Three lower bounds compared for a Coulomb-plus-quadratic potential in three dimensions

(a) A particle in three dimensions has H = −∇² + V with V = r² − 2/r (ħ²/2m = 1). E₀ is its lowest energy. Bound E₀ by a solvable potential, by a factorization and by Temple's inequality.
(b) E₀ is its lowest energy with angular momentum ℓ = 1. The rest is as in (a).
(c) E₀ is its lowest energy with angular momentum ℓ = 2. The rest is as in (a).

Bounds are rounded outwards (lower ones down, upper ones up), and energy variances are rounded up. Gaps, percentages and ratios of misses come from the rounded numbers as printed.

(a) The ground state has no node, so work among radial states. Here ∇²ψ = ψ″ + 2ψ′/r, with weight r².

The Coulomb potential V₀ = −3/r has levels eₙ = −9/(4(n + 1)²). Since
  r(V − V₀ − 15/8) = r³ − 15r/8 + 1 = r(r − 3/4)² + (3/2)(r − 13/16)² + 5/512 ≥ 0
min–max gives E₀ ≥ −9/4 + 15/8 = −3/8.

For real W(r), integrating ‖ψ′ + Wψ‖² by parts gives H = A†A + U, with A = d/dr + W and U = V + div W − W², where div W = W′ + 2W/r (it is enough to treat ψ that vanish near r = 0). As A†A ≥ 0, E₀ ≥ inf U, and a number lies under U if the difference can be written with no negative term. With W = br + a, U = (1 − b²)r² − 2abr + 3b − a² + (2a − 2)/r, and inf U is largest near a = 1.00 and b = 0.604. For W = 3r/5 + 1,
  div W = 9/5 + 2/r and W² = 9r²/25 + 6r/5 + 1
  U = 16r²/25 − 6r/5 + 4/5
  U − 19/80 = 16r²/25 − 6r/5 + 9/16 = (16/25)(r − 15/16)² ≥ 0
so E₀ ≥ 19/80 > 0.23.

Let E₁ be the next level in this sector. The Coulomb potential V₀ = −6/r has levels eₙ = −9/(n + 1)². Since
  r(V − V₀ − 19/4) = r³ − 19r/4 + 4 = (r − 5/4)²(r + 39/16) + (1/16)(r − 7/4)² ≥ 0
min–max gives E₁ ≥ −9/4 + 19/4 = 5/2. If E₁ ≥ ρ, then (H − E₀)(H − ρ) ≥ 0, so a state of mean energy η < ρ and variance σ² gives Temple's bounds η − σ²/(ρ − η) ≤ E₀ ≤ η.

For ψ = φ = e^(−3r/2), (H + 9/4)ψ = (r² + 1/r)φ. Averaging over the normalized φ², ⟨rⁿ⁺¹⟩/⟨rⁿ⟩ = (n + 3)/3, so ⟨1/r²⟩ = 9/2, ⟨1/r⟩ = 3/2, ⟨r⟩ = 1, ⟨r²⟩ = 4/3 and ⟨r⁴⟩ = 40/9. Then
  (ψ, (H + 9/4)ψ) = ⟨r² + 1/r⟩ = 4/3 + 3/2 = 17/6
  ‖(H + 9/4)ψ‖² = ⟨r⁴ + 2r + 1/r²⟩ = 40/9 + 2 + 9/2 = 197/18
so η = −9/4 + 17/6 = 7/12 and σ² = 197/18 − (17/6)² = 35/12. Thus E₀ ≥ 7/12 − (35/12)/(5/2 − 7/12) = −259/276 > −0.94.

So 0.23 ≤ E₀ ≤ 0.59, a gap of 14% of the kinetic energy (2.51). Numerically (uncertified) E₀ ≈ 0.359. On the same scale the lower bounds −0.38, 0.23 and −0.94 miss it by 29%, 5.1% and 52%, and the upper by 9.2%. Here the factorization comes 0.739/0.129 ≈ 5.7 times closer than the solvable potential.

(b) Writing ψ = rYf(r), with Y a spherical harmonic, makes f a radial function in 5 dimensions, with ∇²f = f″ + 4f′/r and weight r⁴.

The isotonic potential V₀ = r² − 26/(25r²) has levels eₙ = 4n + 21/5. Since
  r²(V − V₀ + 25/26) = 25r²/26 − 2r + 26/25 = (25/26)(r − 26/25)² ≥ 0
min–max gives E₀ ≥ 21/5 − 25/26 = 421/130.

For real W(r), integrating ‖f′ + Wf‖² by parts gives H = A†A + U, with A = d/dr + W and U = V + div W − W², where div W = W′ + 4W/r (it is enough to treat f that vanish near r = 0). With W = br + a, U = (1 − b²)r² − 2abr + 5b − a² + (4a − 2)/r, and inf U is largest near a = 0.500 and b = 0.842. For W = 5r/6 + 1/2,
  div W = 25/6 + 2/r and W² = 25r²/36 + 5r/6 + 1/4
  U = 11r²/36 − 5r/6 + 47/12
  U − 221/66 = 11r²/36 − 5r/6 + 25/44 = (11/36)(r − 15/11)² ≥ 0
so E₀ ≥ 221/66 > 3.348.

The isotonic potential V₀ = r² − 5/(4r²) has levels eₙ = 4n + 4. Since
  r²(V − V₀ + 4/5) = 4r²/5 − 2r + 5/4 = (4/5)(r − 5/4)² ≥ 0
min–max gives E₁ ≥ 8 − 4/5 = 36/5.

For f = φ = e^(−7r/4), (H + 49/16)f = (r² + 5/r)φ. Averaging over the normalized φ², ⟨rⁿ⁺¹⟩/⟨rⁿ⟩ = 2(n + 5)/7, so ⟨1/r²⟩ = 49/48, ⟨1/r⟩ = 7/8, ⟨r⟩ = 10/7, ⟨r²⟩ = 120/49 and ⟨r⁴⟩ = 3840/343. Then
  (f, (H + 49/16)f) = ⟨r² + 5/r⟩ = 120/49 + 35/8 = 2675/392
  ‖(H + 49/16)f‖² = ⟨r⁴ + 10r + 25/r²⟩ = 3840/343 + 100/7 + 1225/48 = 839695/16464
so η = −49/16 + 2675/392 = 2949/784 and σ² = 839695/16464 − (2675/392)² < 4.44. Thus E₀ ≥ 2949/784 − 4.44/(36/5 − 2949/784) > 2.470.

So 3.348 ≤ E₀ ≤ 3.762, a gap of 14% of the kinetic energy (2.96). Numerically (uncertified) E₀ ≈ 3.4180. On the same scale the lower bounds 3.238, 3.348 and 2.470 miss it by 6.1%, 2.4% and 32%, and the upper by 12%. Here the factorization comes 0.18/0.07 ≈ 2.6 times closer than the solvable potential.

(c) Writing ψ = r²Yf(r), with Y a spherical harmonic, makes f a radial function in 7 dimensions, with ∇²f = f″ + 6f′/r and weight r⁶.

The isotonic potential V₀ = r² − 14/(9r²) has levels eₙ = 4n + 19/3. Since
  r²(V − V₀ + 9/14) = 9r²/14 − 2r + 14/9 = (9/14)(r − 14/9)² ≥ 0
min–max gives E₀ ≥ 19/3 − 9/14 = 239/42.

For real W(r), integrating ‖f′ + Wf‖² by parts gives H = A†A + U, with A = d/dr + W and U = V + div W − W², where div W = W′ + 6W/r (it is enough to treat f that vanish near r = 0). With W = br + a, U = (1 − b²)r² − 2abr + 7b − a² + (6a − 2)/r, and inf U is largest near a = 0.333 and b = 0.911. For W = 11r/12 + 1/3,
  div W = 77/12 + 2/r and W² = 121r²/144 + 11r/18 + 1/9
  U = 23r²/144 − 11r/18 + 227/36
  U − 1579/276 = 23r²/144 − 11r/18 + 121/207 = (23/144)(r − 44/23)² ≥ 0
so E₀ ≥ 1579/276 > 5.721.

The isotonic potential V₀ = r² − 9/(4r²) has levels eₙ = 4n + 6. Since
  r²(V − V₀ + 4/9) = 4r²/9 − 2r + 9/4 = (4/9)(r − 9/4)² ≥ 0
min–max gives E₁ ≥ 10 − 4/9 = 86/9.

For f = φ = r² e^(−3r), (H + 9)f = (r² + 28/r − 14/r²)φ. Averaging over the normalized φ², ⟨rⁿ⁺¹⟩/⟨rⁿ⟩ = (n + 11)/6, so ⟨1/r⁴⟩ = 9/35, ⟨1/r³⟩ = 3/10, ⟨1/r²⟩ = 2/5, ⟨1/r⟩ = 3/5, ⟨r⟩ = 11/6, ⟨r²⟩ = 11/3 and ⟨r⁴⟩ = 1001/54. Then
  (f, (H + 9)f) = ⟨r² + 28/r − 14/r²⟩ = 11/3 + 84/5 − 28/5 = 223/15
  ‖(H + 9)f‖² = ⟨r⁴ + 56r − 28 + 784/r² − 784/r³ + 196/r⁴⟩ = 1001/54 + 308/3 − 28 + 1568/5 − 1176/5 + 252/5 = 59941/270
so η = −9 + 223/15 = 88/15 and σ² = 59941/270 − (223/15)² = 1331/1350. Thus E₀ ≥ 88/15 − (1331/1350)/(86/9 − 88/15) = 1859/332 > 5.599.

So 5.721 ≤ E₀ ≤ 5.867, a gap of 3.8% of the kinetic energy (3.83). Numerically (uncertified) E₀ ≈ 5.7645. On the same scale the lower bounds 5.690, 5.721 and 5.599 miss it by 1.9%, 1.1% and 4.3%, and the upper by 2.7%. Here the factorization comes 0.0745/0.0435 ≈ 1.7 times closer than the solvable potential.